Charge transfer with four strictly correlated electrons on 7 sites of a honeycomb lattice

A finite lattice model has four electrons, at most one per site. Along two unit vectors at 60°, the sites are A (1,0), B (3,0), C (2,1), D (0,2), E (2,2), F (3,2), G (1,3):

  A   B
     C
  D   E F
     G

The Coulomb pair energy 120/r is rounded to w = 120, 69, 60, 45, 40, 35 at squared distances r² = 1, 3, 4, 7, 9, 12. For 0 ≤ x ≤ 0.6 the mean occupations are ρ = A 0.2 + x, B 0.4 + x, C 1 − x, D 0.5, E 0.9 − x, F 0.3 + x, G 0.7 − x. A plan is a mixture of configurations (lists of occupied sites) with these means, and V(x) is the least mean repulsion of any plan.

The pair energies are
   B   C  D   E   F   G
A 60  69 69  45  35  40
B    120 45  69  60  45
C        69 120  69  69
D            60  40  69
E               120 120
F                    69

Lower bounds. For a potential u on the sites, let c be the least of repulsion minus summed u over the 35 configurations. Averaging over a plan gives V(x) ≥ c + Σ u_i ρ_i(x), a line of slope u_A + u_B + u_F − u_C − u_E − u_G. Each u below is optimal at the stated x, and a configuration that attains c is in brackets.
1. At x = 0, u = (0, 80, 179, 44, 197, 75, 104) has c = 463 − 480 = −17 (ACEG) and Σuρ = 505.6 − 325x, so V ≥ 488.6 − 325x.
2. At x = 0.6, u = (10, 62, 104, 0, 80, 41, 0) has c = 413 − 217 = 196 (ABCF) and Σuρ = 215.1 − 71x, so V ≥ 411.1 − 71x.
3. Lines 1 and 2 cross at x ≈ 0.31, where u = (0, 81, 135, 5, 126, 46, 34) has c = 348 − 212 = 136 (ABDE) and Σuρ = 320.9 − 168x, so V ≥ 456.9 − 168x.
4. Lines 1 and 3 cross at x ≈ 0.20, where u = (0, 80, 164, 20, 187, 75, 80) has c = 379 − 347 = 32 (ABEG) and Σuρ = 452.8 − 276x, so V ≥ 484.8 − 276x.
5. Lines 2 and 3 cross at x ≈ 0.47, where u = (10, 91, 133, 0, 109, 41, 29) has c = 413 − 275 = 138 (ABCF) and Σuρ = 302.1 − 129x, so V ≥ 440.1 − 129x.
6. Lines 1 and 4 cross at x ≈ 0.08, where u = (0, 80, 169, 34, 187, 75, 94) has c = 463 − 450 = 13 (ACEG) and Σuρ = 474.6 − 295x, so V ≥ 487.6 − 295x.
7. Lines 3 and 4 cross at x ≈ 0.26, where u = (0, 81, 150, 5, 158, 61, 51) has c = 389 − 300 = 89 (ABEF) and Σuρ = 381.1 − 217x, so V ≥ 470.1 − 217x.
8. Lines 3 and 5 cross at x ≈ 0.43, where u = (0, 81, 135, 0, 121, 41, 29) has c = 483 − 337 = 146 (ABCE) and Σuρ = 308.9 − 163x, so V ≥ 454.9 − 163x.
9. Lines 4 and 6 cross at x ≈ 0.15, where u = (0, 80, 164, 29, 187, 75, 89) has c = 379 − 356 = 23 (ABEG) and Σuρ = 463.6 − 285x, so V ≥ 486.6 − 285x.
10. Lines 4 and 7 cross at x ≈ 0.25, where u = (0, 81, 164, 19, 186, 75, 79) has c = 379 − 346 = 33 (ABEG) and Σuρ = 451.1 − 273x, so V ≥ 484.1 − 273x.
11. Lines 3 and 7 cross at x ≈ 0.27, where u = (0, 81, 135, 5, 128, 46, 36) has c = 348 − 214 = 134 (ABDE) and Σuρ = 324.1 − 172x, so V ≥ 458.1 − 172x.
12. Lines 5 and 8 cross at x ≈ 0.44, where u = (10, 91, 135, 0, 111, 41, 29) has c = 483 − 347 = 136 (ABCE) and Σuρ = 305.9 − 133x, so V ≥ 441.9 − 133x.

Upper bounds. At both ends, and wherever the highest line changes, a plan attains it:
x = 0: 0.3 BCEG + 0.2 ACEG + 0.2 CDEF + 0.1 BCDE + 0.1 CDEG + 0.1 CDFG costs 0.3·543 + 0.2·463 + 0.2·478 + 0.1·483 + 0.1·507 + 0.1·385 = 488.6.
Lines 1 and 6, x = 1/30: 4/15 BCEG + 7/30 ACEG + 0.2 CDEF + 2/15 BCDE + 2/15 CDFG + 1/30 BDEG costs (4/15)·543 + (7/30)·463 + 0.2·478 + (2/15)·483 + (2/15)·385 + (1/30)·408 = 14333/30.
Lines 6 and 9, x = 1/10 = 0.1: 0.2 ACFG + 0.2 BCDE + 0.2 BCEG + 0.2 CDEF + 0.1 ACEG + 0.1 BDEG costs 0.2·351 + 0.2·483 + 0.2·543 + 0.2·478 + 0.1·463 + 0.1·408 = 458.1.
Lines 9 and 4, x = 1.8/9 = 0.2: 0.3 ACFG + 0.3 BCDE + 0.1 ABEG + 0.1 BCEG + 0.1 BDEF + 0.1 CDEF costs 0.3·351 + 0.3·483 + 0.1·379 + 0.1·543 + 0.1·394 + 0.1·478 = 429.6.
Lines 4 and 10, x = 0.7/3 = 7/30: 1/3 ACFG + 1/3 BCDE + 1/6 BDEF + 1/15 ABEG + 1/15 BCEG + 1/30 ACEF costs (1/3)·351 + (1/3)·483 + (1/6)·394 + (1/15)·379 + (1/15)·543 + (1/30)·458 = 420.4.
Lines 10 and 7, x = 14/56 = 0.25: 0.35 BCDE + 0.3 ACFG + 0.15 BDEF + 0.1 ABEG + 0.05 ACEF + 0.05 BCFG costs 0.35·483 + 0.3·351 + 0.15·394 + 0.1·379 + 0.05·458 + 0.05·432 = 415.85.
Lines 7 and 11, x = 12/45 = 4/15: 11/30 BCDE + 1/3 ACFG + 2/15 BDEF + 1/15 ABEF + 1/15 ABEG + 1/30 BCFG costs (11/30)·483 + (1/3)·351 + (2/15)·394 + (1/15)·389 + (1/15)·379 + (1/30)·432 = 12367/30.
Lines 11 and 3, x = 1.2/4 = 0.3: 0.3 ACFG + 0.3 BCDE + 0.1 ABDE + 0.1 ABEF + 0.1 BCFG + 0.1 BDEF costs 0.3·351 + 0.3·483 + 0.1·348 + 0.1·389 + 0.1·432 + 0.1·394 = 406.5.
Lines 3 and 8, x = 2/5 = 0.4: 0.2 ABDE + 0.2 ABEF + 0.2 ACFG + 0.2 BCDF + 0.1 BCDE + 0.1 BCFG costs 0.2·348 + 0.2·389 + 0.2·351 + 0.2·403 + 0.1·483 + 0.1·432 = 389.7.
Lines 8 and 12, x = 13/30: 4/15 BCDF + 7/30 ABDE + 0.2 ABEF + 1/6 ACFG + 0.1 BCFG + 1/30 ABCE costs (4/15)·403 + (7/30)·348 + 0.2·389 + (1/6)·351 + 0.1·432 + (1/30)·483 = 5764/15.
Lines 12 and 5, x = 1.8/4 = 0.45: 0.25 ABDE + 0.25 BCDF + 0.2 ABEF + 0.15 ACFG + 0.1 BCFG + 0.05 ABCF costs 0.25·348 + 0.25·403 + 0.2·389 + 0.15·351 + 0.1·432 + 0.05·413 = 382.05.
Lines 5 and 2, x = 29/58 = 0.5: 0.3 BCDF + 0.2 ABDE + 0.2 ABEF + 0.1 ABCF + 0.1 ABFG + 0.1 ACFG costs 0.3·403 + 0.2·348 + 0.2·389 + 0.1·413 + 0.1·309 + 0.1·351 = 375.6.
x = 0.6: 0.2 ABCF + 0.2 ABDF + 0.2 ABEF + 0.2 BCDF + 0.1 ABDE + 0.1 ABFG costs 0.2·413 + 0.2·309 + 0.2·389 + 0.2·403 + 0.1·348 + 0.1·309 = 368.5.
Mixing neighbouring plans attains it in between, so V is exact throughout. Its greatest sag below its end-to-end chord is 22.99, and relative to that the largest gap was 70% with 2 lines, 27% with 3, 7.0% with 4, 5.8% with 5, 2.4% with 6, 2.1% with 7 or 8, 0.53% with 9 or 10 and 0.26% with 11.

At a kink two potentials are optimal, so their difference stops a combination of counts n from fluctuating:
x | slope | in every optimal plan
1/30 | −325 → −295 | n(ABF) = 1
0.1 | −295 → −285 | n(CDG) = 2
0.2 | −285 → −276 | n(DG) = 1
7/30 | −276 → −273 | 2n(B) + n(ACF) = 3
0.25 | −273 → −217 | n(AB) − n(EG) = 0
4/15 | −217 → −172 | n(ABD) − n(E) = 1
0.3 | −172 → −168 | n(EG) = 1
0.4 | −168 → −163 | n(ABC) = 2
13/30 | −163 → −133 | n(AB) − n(E) = 1
0.45 | −133 → −129 | n(CE) = 1
0.5 | −129 → −71 | n(ADF) = 2
For any bias b between −129 and −71, V(x) − bx is least at x = 0.5.